Weighted clusters for the spin-1/2 XXZ model on the hyperoctagon lattice, Δ = 0.5

Spins 1/2 sit on the infinite hyperoctagon lattice (the cubic three-coordinated net (10,3)-a). Its 3D cell has four sites (A1 to A4), and A3(0,1,0) is A3 shifted by (0,1,0) cells. Each cell's six bonds are equivalent, with J = 1: A1–A2, A1–A3(0,1,0), A1–A4(0,0,−1), A2–A3, A2–A4, A3–A4(1,0,0).
H = Σ J (SˣᵢSˣⱼ + SʸᵢSʸⱼ + Δ SᶻᵢSᶻⱼ) counts each bond once, with Δ = 0.5 and ħ = 1. Bound the ground-state energy per site, e.

Bounds are rounded outwards (lower ones down, upper ones up), and a tiny safety margin can shift even round values. Unless stated otherwise, gaps and percentages come from the printed numbers.

Let t be the mean of ⟨SˣSˣ + SʸSʸ⟩ over the bonds and z that of ⟨SᶻSᶻ⟩ over the bonds. Then e = 1.5 t + 0.75 z. One bond splits by its total Sᶻ, with levels −0.625, 0.375, 0.125. Term by term, e ≥ −(3/2) × 0.625 = −0.9375.

Any state bounds e from above. These repeat a unit along the given cell vectors, perhaps with commuting or disjoint gates on top, so that interval arithmetic can evaluate them on the infinite lattice.
optimized unit | repeated by | e ≤
eight unentangled spins | (1,1,0) (1,0,1) (0,1,1) | −0.375 + 10⁻⁶
eight spins with 12 commuting gates exp(−iθSᶻSᶻ), one a bond, in local axes | (1,1,0) (1,0,1) (0,1,1) | −0.4641
one 16-site cluster | (1,1,2) (1,−1,0) (0,1,−1) | −0.4459
one 16-site cluster joined by one 4-site and four 3-site gates | (1,1,2) (1,−1,0) (0,1,−1) | −0.4721

For Anderson's cluster bound, spread one cell's total couplings, 6 for t and 3 for z, over the matching terms in a cluster, to make an operator W. Averaged over its symmetry copies, ⟨W⟩ = 4e in the ground state, so e ≥ λ/4 for its lowest eigenvalue λ. The weights can be tuned, and other terms added with weights that cancel over equivalent places, since neither changes that average. These are six of 28 clusters tried with tuned weights, each the best trade-off of bound and simplicity in its size range, except V, picked as a weaker contrast:
I, A1 with its three neighbours: A1, A2, A3(0,1,0), A4(0,0,−1)
II, A1 with two of its three neighbours and four further sites: A1, A3(0,1,0), A4(0,0,−1), A2(0,1,0), A2(0,0,−1), A3(−1,0,−1), A4(1,1,0)
III, A1 with its three neighbours and four further sites: A1, A2, A3(0,1,0), A4(0,0,−1), A2(0,1,0), A2(0,0,−1), A3(−1,0,−1), A4(1,1,0)
IV, A1 with its three neighbours and eight further sites: A1, A2, A3(0,1,0), A4(0,0,−1), A2(0,1,0), A2(0,0,−1), A3(−1,0,−1), A4(1,1,0), A3, A4, A3(−1,0,0), A4(1,0,0)
V, a decagon with two of its ten neighbours: A1, A2, A3, A4(1,0,0), A2(1,0,0), A1(1,0,0), A4(1,0,−1), A3(0,0,−1), A2(0,0,−1), A4(0,0,−1), A4, A2(1,0,−1)
VI, a bond with its four neighbours and eight further sites: A1, A2, A3, A4, A3(0,1,0), A4(0,0,−1), A3(−1,0,0), A4(1,0,0), A3(−1,0,−1), A4(1,1,0), A1(0,−1,0), A1(0,0,1), A2(0,1,0), A2(0,0,−1)

The table has certified lower bounds on e, with the number of free weights in brackets. The gap is from a row's best bound to the best trial state's energy, relative to that energy's magnitude, 0.4721.
cluster | sites | bonds | equal weights | tuned weights | added pair terms | added four-site terms | gap | seconds
I | 4 | 3 | −0.5626 | none free | none free | none free | 19% | <0.1
II | 7 | 6 | −0.5374 | −0.5296 (4) | −0.5082 (10) | −0.5074 (20) | 7.5% | 0.2
III | 8 | 7 | −0.5462 | −0.5174 (6) | −0.5000 (18) | −0.4989 (118) | 5.7% | 0.9
IV | 12 | 11 | −0.5525 | −0.5034 (10) | −0.4941 (50) | not run | 4.7% | 3
V | 12 | 12 | −0.5557 | −0.5347 (6) | −0.5043 (18) | not run | 6.8% | 1
VI | 14 | 13 | −0.5263 | −0.4984 (6) | −0.4922 (30) | not run | 4.3% | 6
On VI, tuned weights close 51% of the gap from −0.5263 and added pair terms 11%. The 8 sites of III beat the 12 of V by 0.0054.

Number the sites of VI from 1 to 14. Each row's terms share its weight evenly.
for | terms | equal weight | mean in a ground state of that W | tuned weight
t | 1–2 | 6/13 | −0.320 | 1.3
t | 1–5, 1–6, 2–3, 2–4 | 24/13 | −0.230 | 3.5
t | 3–8, 4–7, 5–10, 6–9 | 24/13 | −0.336 | 0.6
t | 3–11, 4–12, 5–13, 6–14 | 24/13 | −0.336 | 0.6
z | 1–2 | 3/13 | −0.105 | 0.4
z | 1–5, 1–6, 2–3, 2–4 | 12/13 | −0.057 | 1
z | 3–8, 4–7, 5–10, 6–9 | 12/13 | −0.117 | 0.8
z | 3–11, 4–12, 5–13, 6–14 | 12/13 | −0.117 | 0.8
Equal weights let t be −0.336 on 3–8 but −0.230 on the equivalent 1–5. Tuning gives these two terms the weights 0.15 and 0.88, and both means become −0.288 in a mixture of the tuned W's lowest states. For total Sᶻ = 0, 1, 2, 3, 4, W's lowest levels are −1.9935, −1.9866, −1.9644, −1.9164, −1.7084, and no other sector goes below the least of them. With these rounded weights, interval Cholesky factorization proves W ≥ −1.9936, so e ≥ −0.4984.

That optimum still tells apart operators that the lattice makes equivalent. Added terms equalize the sets (a) and (b) in turn, each the best of up to four tried, using eight of the 24 further free weights.
set | added terms | mean just before its turn | weight
(a) | SˣSˣ + SʸSʸ on 1–3, 1–4, 2–5, 2–6 | 0.191 | −0.679
(a) | SˣSˣ + SʸSʸ on 1–9, 1–10, 2–7, 2–8 | 0.192 | −0.182
(a) | SˣSˣ + SʸSʸ on 1–13, 1–14, 2–11, 2–12 | 0.192 | −0.192
(a) | SˣSˣ + SʸSʸ on 3–4, 5–6 | 0.205 | 0.514
(a) | SˣSˣ + SʸSʸ on 7–12, 8–11, 9–14, 10–13 | 0.225 | 0.539
(b) | Sᶻ₁Sᶻ₃, Sᶻ₁Sᶻ₄, Sᶻ₂Sᶻ₅, Sᶻ₂Sᶻ₆ | 0.009 | 0.277
(b) | Sᶻ₁Sᶻ₉, Sᶻ₁Sᶻ₁₀, Sᶻ₂Sᶻ₇, Sᶻ₂Sᶻ₈ | 0.011 | −0.34
(b) | Sᶻ₁Sᶻ₁₃, Sᶻ₁Sᶻ₁₄, Sᶻ₂Sᶻ₁₁, Sᶻ₂Sᶻ₁₂ | 0.011 | −0.352
(b) | Sᶻ₃Sᶻ₄, Sᶻ₅Sᶻ₆ | 0.012 | −0.013
(b) | Sᶻ₈Sᶻ₁₁, Sᶻ₇Sᶻ₁₂, Sᶻ₁₀Sᶻ₁₃, Sᶻ₉Sᶻ₁₄ | 0.050 | 0.428
The eight earlier weights are now 0.404, 4.108, 0.748, 0.74, 1.632, −0.043, 0.701, 0.71. With this rounding, W ≥ −1.9721, so e ≥ −0.4931, a gain of 0.0053. With unrounded weights, the two steps bring 54% and 46% of the gain. The table's −0.4922 comes from a separate certificate, with all 30 free weights tuned to seven decimals.

The best lower bound is the table's entry for VI with added pair terms, whose certificate isn't printed. So −0.4922 ≤ e ≤ −0.4721, which is 0.0971 to 0.1172 below the unentangled state's −0.375. Quantum Monte Carlo on 864 sites at temperature 1/40 gives an uncertified −0.4752 ± 0.0001, 85% of the way from the lower bound to the upper.
uncertified mean | optimum of cluster VI | best trial state | difference × coefficient in e
t | −0.2857 | −0.2769 | 0.0132
z | −0.0847 | −0.0757 | 0.0068
The last column adds up to 0.0200, which differs from cluster VI's gap of 0.0201 owing to rounding.

Retuning cluster IV, without added terms, at other values of Δ gives these bounds, beside its uncertified means:
Δ | e ≥ | t | z
−0.1 | −0.4359 | −0.30 | −0.06
0.1 | −0.4562 | −0.30 | −0.07
0.3 | −0.4786 | −0.30 | −0.08
0.7 | −0.5310 | −0.29 | −0.10
0.9 | −0.5623 | −0.27 | −0.11
1.3 | −0.6477 | −0.21 | −0.17
Used as a trial state at another Δ, the original ground state has energy e + (1.5 z)(Δ − 0.5), which can't be below that row's bound. Since e ≤ −0.4721, Δ = 1.3 gives z ≥ (−0.6477 + 0.4721)/1.2 ≥ −0.147 and Δ = −0.1 gives z ≤ (−0.4359 + 0.4721)/(−0.9) ≤ −0.040.